Bounds on the hydrogen-migration energies of HBS

HBS lies in the yz plane, with z pointing from B to S and H on the +y side. The geometries, and the symmetries whose lowest states are wanted, are (each labelled in its own group):
∠HBS | B–H | B–S | state | configuration
50° | 1.70 Å | 1.74 Å | ¹A′ in Cs | 6a′² 7a′² 8a′² 2a″² 9a′²
70° | 1.31 Å | 1.68 Å | ¹A′ in Cs | 6a′² 7a′² 8a′² 2a″² 9a′²
90° | 1.23 Å | 1.66 Å | ¹A′ in Cs | 6a′² 7a′² 8a′² 2a″² 9a′²
180° | 1.19 Å | 1.61 Å | ¹A₁ in C₂v | 5σ² 6σ² 7σ² 2π⁴

At each geometry Ĥ is the Coulomb Hamiltonian of 10 electrons (12 more are frozen) in 9 orbitals: the highest occupied orbitals of restricted Hartree–Fock in cc-pVTZ, and the virtual combinations that complete the STO-3G space by largest overlap. Its rounded integrals define a finite-basis problem, not the continuum one. Bound the energy differences, in mEh, from k Lanczos steps on each Hartree–Fock (HF) determinant. Bounds are rounded outwards. Widths are taken from the printed bounds; other table entries, intermediate steps and diagnostics use unrounded values.

As exceptions, Ritz differences, bounds on differences and percentages based on them come from bounds that are already rounded. The percentage after “at least” is rounded down.

Count each spectrum from its own HF energy (−422.835 Eh at 180°), so that the first Lanczos element is a₁ = 0. Later diagonal elements are a_k, and off-diagonal ones b_k. β is the second level rounded down, proved by an untimed Cholesky factorization of the whole matrix with its lowest state lifted. Percentages are the largest uncertified weights of excitations.
∠HBS | HF energy | states | second level | β | largest part of b₁² | b₁ | a₂ | b₂
50° | 114.69428 | 2744 | 89% 9a′ → 10a′ | 136 | 6.8% 8a′² → 11a′² | 296.57 | 1417.50 | 694.96
70° | 141.172 | 2744 | 78% 9a′ → 10a′ | 57 | 6.9% 8a′ 9a′ → 10a′ 11a′ | 336.38 | 1491.22 | 783.22
90° | 112.63515 | 2744 | 66% 9a′ → 10a′ | 84 | 9.8% 8a′ 9a′ → 10a′ 11a′ | 357.00 | 1535.23 | 830.51
180° | 0 | 1436 | 91% 2π → 3π | 198 | 24% 2π² → 3π² | 341.30 | 1690.45 | 779.57

The lowest Ritz value U is an upper bound, and Temple's U − σ²/(β − U) a lower one. Lehmann's, the best from the same moments, is the lowest level after adding the diagonal element that makes β an eigenvalue. Take k = 2. At 180°, U = 1690.45/2 − √(1690.45²/4 + 341.30²) ≈ −66.31, with the residual σ = 779.57×66.31/√(341.30² + 66.31²) = 148.68, so Temple gives −66.31 − 148.68²/264.31 ≈ −150.0. Lehmann's extra element is 198 + 779.57²/(1690.45 − 198 + 341.30²/198) = 490.1, which gives −136.1. At 70°, U = 1491.22/2 − √(1491.22²/4 + 336.38²) ≈ −72.37, with the residual σ = 783.22×72.37/√(336.38² + 72.37²) = 164.74, so Temple gives −72.37 − 164.74²/129.37 ≈ −282.2. Lehmann's extra element is 57 + 783.22²/(1491.22 − 57 + 336.38²/57) = 236.4, which gives −245.0.

To enclose the difference between 70° and 180° (uncertified, 126.7), start from that of the HF energies, add a bound on the first one's correlation energy, and subtract the opposite bound on the second's. The correlation energies shown use Lehmann's bound:
k | ms | correlation, 180° | correlation, 70° | Ritz difference (no bound) | Temple | Lehmann | width/difference
1 | 9 | [−588.4, 0] | [−1985.1, 0] | 141.2 | [−1844.0, 729.6] | [−1844.0, 729.6] | 20
2 | 18 | [−136.1, −66.3] | [−245.0, −72.3] | 135.2 | [−74.8, 218.9] | [−37.6, 205.0] | 1.9
3 | 27 | [−94.1, −75.3] | [−135.7, −84.7] | 131.77 | [54.4, 159.1] | [80.7, 150.6] | 0.55
4 | 36 | [−85.3, −78.2] | [−110.8, −89.2] | 130.17 | [89.0, 142.9] | [108.5, 137.3] | 0.23
6 | 55 | [−81.4, −79.9] | [−98.4, −92.8] | 128.27 | [114.4, 131.5] | [122.6, 129.8] | 0.057
8 | 72 | [−80.75, −80.36] | [−96.0, −94.0] | 127.53 | [121.33, 128.67] | [125.53, 127.93] | 0.019
10 | 90 | [−80.579, −80.487] | [−95.28, −94.55] | 127.11 | [124.348, 127.353] | [126.378, 127.201] | 0.0065
12 | 110 | [−80.532, −80.513] | [−95.07, −94.81] | 126.87 | [125.724, 126.913] | [126.614, 126.894] | 0.0022

Against the uncertified −80.52 and −94.98, the printed upper bounds at k = 4 are off by 2.32 and 5.78, which cancel to 3.46 in their difference. In the enclosure they add, along with Lehmann's 4.78 and 15.82, to 28.7 before its own rounding. The first row to prove that 70° lies above 180° is k = 3. Correlation within this space lowers the difference by at least 10%.

∠HBS | largest weights (uncertified) | correlation, k = 12 | above 180° | kJ/mol | CCSD(T), kJ/mol
50° | 93% RHF | [−73.397, −73.377] | [121.810, 121.850] | [319.81, 319.92] | 289.3
70° | 89% RHF and 1.6% 9a′² → 10a′² | [−95.07, −94.81] | [126.614, 126.894] | [332.42, 333.17] | 305.3
90° | 89% RHF and 3.3% 9a′² → 10a′² | [−103.914, −103.823] | [89.234, 89.345] | [234.28, 234.58] | 222.6
180° | 93% RHF and 2.7% 2π² → 3π² | [−80.532, −80.513] | 0 | 0 | 0

No other symmetry of the same spin in this space falls below these bounds. So in this model any path from 180° through the 70° geometry climbs at least 332.42 kJ/mol; other paths are not bounded. The last column, uncertified, correlates the valence electrons in all of cc-pVTZ. It puts 70° 8.3% below the middle of its interval, an effect of the small space that the bounds do not cover.